Beyond T2 with three-electron density matrices: singlet BeSe at 2.3 Å, (8e, 8o)

The bond is stretched from 1.88 to 2.3 Å. H is the Coulomb Hamiltonian of 8 electrons in the 8 natural orbitals of a ¹A₁ CASSCF/def2-SVP solution, with 15 inner orbitals (8 a₁, 1 a₂, 3 b₁, 3 b₂) kept full. This finite model is defined by its integrals in double precision, and its lower bounds say nothing about the continuum.

Orbitals (C2v labels; main atomic weights; outer means beyond the valence shells):
1 (a₁): Se 4sσ
2 (b₂), 3 (b₁): Se 4pπ
4 (a₁): σ; Se 4p 55%, Be 2s 39%
5 (a₁): σ*; Be 2s 53%, Se 4p 43%
6 (b₂), 7 (b₁): Be 2pπ
8 (a₁): outer Se d

The determinant Φ with occupations |22220000⟩ lies at −2414.0791 hartree. E is H's lowest singlet eigenvalue, in millihartree (mEh) from there, and −E will be called the correlation energy. How much of the gap that the two-electron conditions leave do the four three-electron conditions close, and which of them matter?

Energy bounds are rounded outwards (lower ones down, upper ones up). The gaps and percentages that follow come from the printed numbers, except the last sentence's shares, which are rounded to add up to 100%.

⟨H⟩ is linear in the one- and two-electron density matrices (the moments), so its minimum under conditions that every state obeys is a lower bound, here certified in interval arithmetic. The minimizing moments are called the optimum. With annihilators a, occupations n = a†a and their total N, ⟨B†B⟩ ≥ 0 for any linear combination B of monomials aa (D), a†a† (Q) or a†a (G). For aaa (T1) or a†aa (T2), the three-electron terms cancel in ⟨B†B + BB†⟩ ≥ 0. The moments are spin-invariant, and obey the sum rules ⟨X(N − 8)⟩ = ⟨XS_z⟩ = 0 for X = 1 or a†a.

Full CI (492 ¹A₁ functions) gives a state Ψ with the leading weights |22220000⟩ 0.887, |21211100⟩ 0.022, |22111010⟩ 0.020, |22202000⟩ 0.018, |21120110⟩ 0.012, |20220200⟩ 0.0079. Ψ proves E ≤ −90.3816 and is numerically exact, so a lower bound's gap to that is its own slack. With two-electron moments alone:
conditions | E ≥ | gap | gap over −E | seconds
DQG | −108.16 | 17.7784 | 20% | 0.1
DQG+T1 | −98.60 | 8.2184 | 9.1% | 0.3
DQG+T1+T2 | −91.460 | 1.0784 | 1.2% | 2.2

T1 and T2 each ask only that a sum of two squares be positive. With three-electron moments as further unknowns, each square can be held positive alone: ⟨B†B⟩ ≥ 0 for B of type aaa (D3) and a†a†a† (Q3), which add up to T1, and a†aa (E3) and a†a†a (F3), which add up to T2. The sum rules, now also with X = a†a†aa, tie the 56 electron triples to the 28 pairs. The unknowns grow from 352 to 4,488, and the new conditions are matrices of these sizes, by spatial symmetry.
operators | a₁ | a₂ | b₁ | b₂
D3, Q3, spin 1/2 | 52 | 32 | 42 | 42
D3, Q3, spin 3/2 | 12 | 16 | 14 | 14
E3, F3, spin 1/2 | 160 | 96 | 128 | 128
E3, F3, spin 3/2 | 64 | 48 | 56 | 56

Each line below adds some of them to DQG+T1+T2. An eigenvalue is the least value of a condition's mean square over B with coefficients of norm 1, and the last column has those below −10⁻⁵ of the conditions left out, at the optimum found. That optimum is uncertified. Its three-electron moments do not enter ⟨H⟩ and need not be unique, so one violated inequality can sometimes be mended at no cost, even where the whole condition cannot.
added | E ≥ | gap over −E | share of the DQG+T1+T2 gap closed | seconds | eigenvalues
D3 and Q3 | −91.458 | 1.2% | 0.2% | 94 | E3 −0.0099, F3 −0.011
E3 | −90.733 | 0.39% | 67% | 83 | D3 −0.00006, Q3 −0.00089, F3 −0.0020
F3 | −90.774 | 0.43% | 64% | 145 | D3 −0.0015, Q3 −0.00002, E3 −0.0022
E3 and F3 | −90.5322 | 0.17% | 86% | 146 | D3 −0.00006, Q3 −0.00002
all four | −90.5280 | 0.16% | 86% | 288 | –

With D3 and Q3, the optimum violates F3, for example on orbitals 1 [Se 4sσ], 2, 3 [Se 4pπ], 5 [σ*] and 6, 7 [Be 2pπ]. Take B₁ = a†₃↑a†₇↑a₆↓ and B₂ = a†₁↑a†₂↑a₅↓.
rounded mean of | Ψ | optimum
B₁†B₁ = (1−n₃↑)n₆↓(1−n₇↑) = n₆↓ − n₃↑n₆↓ − n₆↓n₇↑ + n₃↑n₆↓n₇↑ | 0.00020 | 0.00029
B₂†B₂ = (1−n₁↑)(1−n₂↑)n₅↓ | 0.00006 | 0.00003
B₁†B₂ = a†₆↓a₇↑a₃↑a†₁↑a†₂↑a₅↓ = −a†₁↑a†₂↑a†₆↓a₇↑a₅↓a₃↑ | 0.00000 | −0.00033
In the last column the cross term's size exceeds the Cauchy–Schwarz limit √(0.00029×0.00003) = 0.00009. For B = B₁ + B₂, ⟨B†B⟩ = 0.00029 + 0.00003 − 2×0.00033 = −0.00034, against 0.00026 in Ψ. T2 lets this pass, because the optimum's ⟨BB†⟩ is about 0.93, which makes up for it. Imposing this 2×2 block alone gains next to nothing.

With E3, the optimum violates F3, for example on orbitals 1 [Se 4sσ] and 2, 3 [Se 4pπ]. Take B₁ = a†₁↑a†₂↓a₃↓ and B₂ = a†₁↑a†₃↑a₂↑.
rounded mean of | Ψ | optimum
B₁†B₁ = (1−n₁↑)(1−n₂↓)n₃↓ = n₃↓ − n₁↑n₃↓ − n₂↓n₃↓ + n₁↑n₂↓n₃↓ | 0.00028 | 0.00016
B₂†B₂ = (1−n₁↑)n₂↑(1−n₃↑) | 0.00022 | 0.00015
B₁†B₂ = (1−n₁↑)a†₃↑a†₃↓a₂↓a₂↑ | 0.00001 | −0.00040
In the last column the cross term's size exceeds the Cauchy–Schwarz limit √(0.00016×0.00015) = 0.00015. For B = B₁ + B₂, ⟨B†B⟩ = 0.00016 + 0.00015 − 2×0.00040 = −0.00049, against 0.00052 in Ψ. T2 lets this pass, because the optimum's ⟨BB†⟩ is about 0.063, which makes up for it. Imposing this 2×2 block alone gains next to nothing.

With F3, the optimum violates E3, for example on orbitals 5 [σ*], 6 [Be 2pπ] and 8 [outer Se d]. Take B₁ = a†₆↓a₈↑a₅↑ and B₂ = a†₅↓a₈↑a₆↑.
rounded mean of | Ψ | optimum
B₁†B₁ = n₅↑(1−n₆↓)n₈↑ = n₅↑n₈↑ − n₅↑n₆↓n₈↑ | 0.0003 | 0.0003
B₂†B₂ = (1−n₅↓)n₆↑n₈↑ | 0.0002 | 0.0000
B₁†B₂ = −n₈↑a†₅↑a†₅↓a₆↓a₆↑ | −0.0001 | −0.0010
In the last column B₂ has a mean square of about zero, which by Cauchy–Schwarz leaves no room for such a cross term. For B = B₁ + B₂, ⟨B†B⟩ = 0.0003 + 0.0000 − 2×0.0010 = −0.0017, against 0.0003 in Ψ. T2 lets this pass, because the optimum's ⟨BB†⟩ is about 0.036, which makes up for it. Imposing this 2×2 block alone gives E ≥ −90.767, closing 1.8% of the gap of that rung.

The optima can be compared with Ψ. In this selection, n with no arrow counts both spins, and S is an orbital's spin.
rounded mean of | Ψ | all four | DQG+T1+T2 | DQG
n₁ | 1.994 | 1.994 | 1.993 | 1.983
n₂ | 1.937 | 1.937 | 1.934 | 1.921
n₃ | 1.935 | 1.934 | 1.931 | 1.918
n₄ | 1.895 | 1.894 | 1.892 | 1.886
n₅ | 0.096 | 0.097 | 0.099 | 0.116
n₆ | 0.067 | 0.067 | 0.070 | 0.077
n₇ | 0.065 | 0.066 | 0.068 | 0.079
n₈ | 0.011 | 0.011 | 0.012 | 0.020
a†₅↑a†₅↓a₄↓a₄↑ | −0.137 | −0.137 | −0.138 | −0.139
a†₆↑a†₆↓a₂↓a₂↑ | −0.091 | −0.091 | −0.093 | −0.106
a†₇↑a†₇↓a₃↓a₃↑ | −0.089 | −0.089 | −0.090 | −0.099
S₄·S₅ | −0.023 | −0.023 | −0.022 | −0.023
S₂·S₆ | −0.021 | −0.021 | −0.021 | −0.022

So −90.5280 ≤ E ≤ −90.3816. The three-electron conditions divide the gap by about 1.0784/0.1464 = 7.4, for 131 times the run time. What is left is the sum of the certificate's squares in Ψ. In the one found, before rounding, E3 holds 55%, F3 holds 41%, D3 holds 3% and the others 1%.